Three lower bounds compared for a cosh-type well in four-dimensional hyperbolic space

A particle in four-dimensional hyperbolic space of curvature −1 has H = −∇² + V with V = (1/4) cosh⁴r − 36 sech²r (ħ²/2m = 1), where r is the distance from a fixed point. E₀ is its lowest energy. Bound E₀ by a solvable potential, by a factorization and by Temple's inequality.

Bounds are rounded outwards (lower ones down, upper ones up). Gaps, percentages and ratios of misses come from the rounded numbers as printed.

The ground state has no node, so work among radial states. Here ∇²ψ = ψ″ + 3ψ′ coth r, with weight sinh³r. Put y = sech²r ∈ (0, 1], so that y′ = −2y tanh r, tanh²r = 1 − y and V = 1/(4y²) − 36y.

The Pöschl–Teller potential V₀ = −340y/9 has levels eₙ = 9/4 − (25/6 − 2n)² for n < 25/12, and a continuum from 9/4. Since
  y²(V − V₀ − 26/15) = 1/4 − 26y²/15 + 16y³/9 = (y − 13/20)²(26/45 + 16y/9) + 53/9000 ≥ 0
min–max gives E₀ ≥ −136/9 + 26/15 = −602/45.

For real W(r), integrating ‖ψ′ + Wψ‖² by parts gives H = A†A + U, with A = d/dr + W and U = V + div W − W², where div W = W′ + 3W coth r. As A†A ≥ 0, E₀ ≥ inf U, and a number lies under U if the difference can be written with no negative term. With W = (a/y + b) tanh r, U = (1/4 − a²)/y² + (a² − 2ab + 5a)/y + 2ab − b² − a + 3b + (b² + b − 36)y, and inf U is largest near a = 0.182 and b = 5.45. For W = (3/(16y) + 109/20) tanh r,
  div W = 15/(16y) + 1293/80 + 109y/20 and W² = 9/(256y²) + 2571/(1280y) + 22127/800 − 11881y/400
  U = 55/(256y²) − 1371/(1280y) − 9197/800 − 339y/400
  y²(U + 845/64) = 55/256 − 1371y/1280 + 2731y²/1600 − 339y³/400 = (y − 1/2)²(55/64 − 339y/400) + y/6400 ≥ 0
so E₀ ≥ −845/64 > −13.204.

Let E₁ be the next level in this sector. The Pöschl–Teller potential V₀ = −42y has levels eₙ = 9/4 − (9/2 − 2n)² for n < 9/4, and a continuum from 9/4. Since
  y²(V − V₀ − 15/4) = 1/4 − 15y²/4 + 6y³ = (y − 5/12)²(5/4 + 6y) + 19/576 ≥ 0
min–max gives E₁ ≥ −4 + 15/4 = −1/4. If E₁ ≥ ρ, then (H − E₀)(H − ρ) ≥ 0, so a state of mean energy η < ρ and variance σ² gives Temple's bounds η − σ²/(ρ − η) ≤ E₀ ≤ η.

For ψ = (1 − y/3)φ with φ = (sech r)^(13/2), (H + 13)ψ = (1/(4y²) − 1/(12y) − 39/4 + 24y − 179y²/12)φ. Averaging over the normalized φ², ⟨yⁿ⁺¹⟩/⟨yⁿ⟩ = (n + 5)/(n + 7), so ⟨1/y⁴⟩ = 15, ⟨1/y³⟩ = 5, ⟨1/y²⟩ = 5/2, ⟨1/y⟩ = 3/2, ⟨y⟩ = 5/7, ⟨y²⟩ = 15/28, ⟨y³⟩ = 5/12 and ⟨y⁴⟩ = 1/3. Then
  ‖ψ‖² = ⟨1 − 2y/3 + y²/9⟩ = 1 − 10/21 + 5/84 = 7/12
  (ψ, (H + 13)ψ) = ⟨1/(4y²) − 1/(6y) − 175/18 + 109y/4 − 275y²/12 + 179y³/36⟩ = 5/8 − 1/4 − 175/18 + 545/28 − 1375/112 + 895/432 = −19/216
  ‖(H + 13)ψ‖² = ⟨1/(16y⁴) − 1/(24y³) − 701/(144y²) + 109/(8y) + 4013/48 − 33517y/72 + 6935y²/8 − 716y³ + 32041y⁴/144⟩ = 15/16 − 5/24 − 3505/288 + 327/16 + 4013/48 − 167585/504 + 104025/224 − 895/3 + 32041/432 = 979/3024
so η = −13 + (−19/216)/(7/12) = −1657/126 and σ² = (979/3024)/(7/12) − (19/126)² = 4225/7938. Thus E₀ ≥ −1657/126 − (4225/7938)/(−1/4 + 1657/126) > −13.193.

So −13.193 ≤ E₀ ≤ −13.150, a gap of 0.19% of the zero-point energy (22.6). Numerically (uncertified) E₀ ≈ −13.1644. On the same scale the lower bounds −13.378, −13.204 and −13.193 miss it by 0.95%, 0.18% and 0.13%, and the upper by 0.064%. Here Temple's inequality comes 0.0396/0.0286 ≈ 1.4 times closer than the factorization.